Temple's bound for H₇⁶⁺ as a piece of the simple cubic lattice

Nuclei 1–7, each of charge 1, are fixed at (0,0,0), (0,0,1), (0,1,0), (0,1,1), (1,0,0), (1,0,1) and (1,1,1), in units of 3. An electron in ℝ³, at distances r₁, …, r₇ from them, has H = −½Δ − 1/r₁ − … − 1/r₇ in atomic units. We enclose its ground energy E from a trial function's mean ⟨H⟩ and variance σ².

Bounds are rounded outwards (lower ones down, upper ones up), and gaps come from the printed numbers. Each basis's ⟨H⟩ and Eckart's numerator are rounded up, and ρ and Eckart's denominator down.

The point group C₃v makes the sites within {1,4,6} and {3,5,7} equivalent. The distances, which the sums use unrounded, are
site | to 1 | to 2 | to 3 | to 4 | to 5 | to 6 | to 7 | others' charge/distance, summed | ⟨H⟩ in its 1s orbital
1 | 0 | 3 | 3 | 4.24 | 3 | 4.24 | 5.20 | 1.66 | −2.15
2 | 3 | 0 | 4.24 | 3 | 4.24 | 3 | 4.24 | 1.71 | −2.20
3 | 3 | 4.24 | 0 | 3 | 4.24 | 5.20 | 4.24 | 1.57 | −2.06

The ground state has no node, so the group leaves it unchanged, and all trial functions below are invariant too. If ρ is at most the next level of that symmetry, then ⟨(H−E)(H−ρ)⟩ ≥ 0, so E ≥ ⟨H⟩ − σ²/(ρ − ⟨H⟩) once ⟨H⟩ < ρ. Birman–Schwinger with N Sturmian shells on each of the 7 sites and a bounded tail certifies these floors under the first three such levels:
N | lowest | second | third | time
2 | −4.51 | −4.51 | −4.50 | 30 ms
4 | −2.67 | −2.51 | −2.44 | 30 ms
6 | −2.50 | −2.20 | −1.96 | 80 ms
8 | −2.48 | −2.16 | −1.88 | 0.2 s
12 | −2.48 | −2.14 | −1.85 | 2.2 s
14 | −2.471 | −2.133 | −1.836 | 5.2 s
So take ρ = −2.14.

As a first trial function u, add up
7e^(−0.3rᵢ²) + 6e^(−2rᵢ²) for i = 1,4,6;
10e^(−0.3r₂²) + 9e^(−2r₂²);
4e^(−0.3rᵢ²) + 4e^(−2rᵢ²) for i = 3,5,7.
With T = −½Δ and V = T − H, normalized u has ⟨T⟩ = 0.329, ⟨V⟩ = 2.700, ‖Tu‖² = 0.529, 2⟨Tu,Vu⟩ = 2.649 and ⟨V²⟩ = 8.038. So ⟨H⟩ is in [−2.371, −2.370] and σ² = ‖Hu‖² − ⟨H⟩² ≈ 0.529 − 2.649 + 8.038 − 5.620, from unrounded integrals, is at most 0.298, which gives E ≥ −2.371 − 0.298/0.23 ≥ −3.67.

Now give each site Gaussians with exponents 0.015×2.5ʲ, j = 0–31 for s, 1–10 for p, 1–6 for d and 2–4 for f, and keep their combinations of that symmetry; the interval integrals take 29 s. Temple uses the Ritz vector, and Lehmann's bound is Temple's maximized over the basis, which grows in j or in angular momentum, whichever gives the smaller σ². The split is the percentage of σ² within 0.15 of a site, from 0.15 to 1.5, and beyond 1.5 (uncertified).
basis | size | ⟨H⟩ | σ² ≤ | split | Temple | Lehmann | its gap/(−E)
s, j≤3 | 12 | −2.328 | 0.322 | 28/48/24 | −4.05 | −3.98 | 67%
sp, j≤3 | 27 | −2.414 | 0.203 | 36/51/13 | −3.16 | −3.09 | 27%
sp, j≤6 | 51 | −2.458 | 0.166 | 80/13/7 | −2.99 | −2.87 | 17%
sp, j≤10 | 83 | −2.460 | 0.0468 | 70/7/23 | −2.61 | −2.60 | 5.7%
sp, j≤15 | 98 | −2.4605 | 0.0175 | 20/19/61 | −2.516 | −2.507 | 1.9%
spd, j≤15 | 140 | −2.4684 | 0.00418 | 78/3/19 | −2.482 | −2.481 | 0.51%
spd, j≤20 | 155 | −2.46840 | 0.00125 | 28/10/62 | −2.4723 | −2.4719 | 0.14%
spdf, j≤20 | 185 | −2.46878 | 0.000362 | 92/4/4 | −2.4699 | −2.4699 | 0.045%
spdf, j≤25 | 200 | −2.468780 | 6.71×10⁻⁵ | 58/18/24 | −2.46899 | −2.46896 | 0.0073%
spdf, j≤31 | 218 | −2.4687808 | 3.51×10⁻⁵ | 20/35/45 | −2.468888 | −2.468861 | 0.0032%
In the last row Temple's bound is 3.51×10⁻⁵/0.329 ≈ 0.00011 under ⟨H⟩, and beats the Sturmian floor −2.471.

Raising the top exponent from 1.4×10⁶ to 1.3×10⁸ divides σ² by 5.4 and lifts Temple's bound by 0.00091, while the unrounded ⟨H⟩ moves by less than 10⁻⁹. A missing cusp costs variance in proportion to (charge × ψ)² at the site. The best ψ has |ψ| = 0.19 at {1,4,6}, |ψ| = 0.25 at {2} and |ψ| = 0.12 at {3,5,7}, which, counting every site, predicts shares of 51%, 29% and 20%; within 0.15 of the sites, the row spdf, j≤20 has 50%, 30% and 20%.

Leaving out some of the 218 functions moves the two unrounded bounds as follows:
left out | ⟨H⟩ rises by | Lehmann falls by
j>10 | 8.2×10⁻⁶ | 0.083
exponents up to 0.0375 | 3.5×10⁻⁷ | 3.0×10⁻⁶
p | 0.0031 | 0.029
d | 0.0050 | 0.020
f | 0.00037 | 0.0020
those on {1,4,6} | 0.025 | 0.12
those on {2} | 0.010 | 0.0055
those on {3,5,7} | 0.0096 | 0.0063

The second level's floor from N = 4, −2.51, is under E itself and can't serve as ρ. With ρ = −2.2 from N = 6, Temple's last gap would be 0.00013 in place of 0.00011. Ignoring symmetry, ρ couldn't exceed the first excited level, about −2.199 (uncertified), which would widen the gap at least 1.2-fold. Lehmann's method with two levels under ρ = −1.84 gives E ≥ −2.468823. Its floor for the second level of this symmetry, with the second Ritz value, puts that level in [−2.12899, −2.12880], which is [0.33979, 0.34003] above E. By Eckart's inequality, at most (⟨H⟩ − E)/(ρ − E) ≤ 4.3×10⁻⁵/0.328 ≤ 0.00014 of the last Ritz vector's squared norm lies outside the true state. Altogether −2.468823 ≤ E ≤ −2.4687808.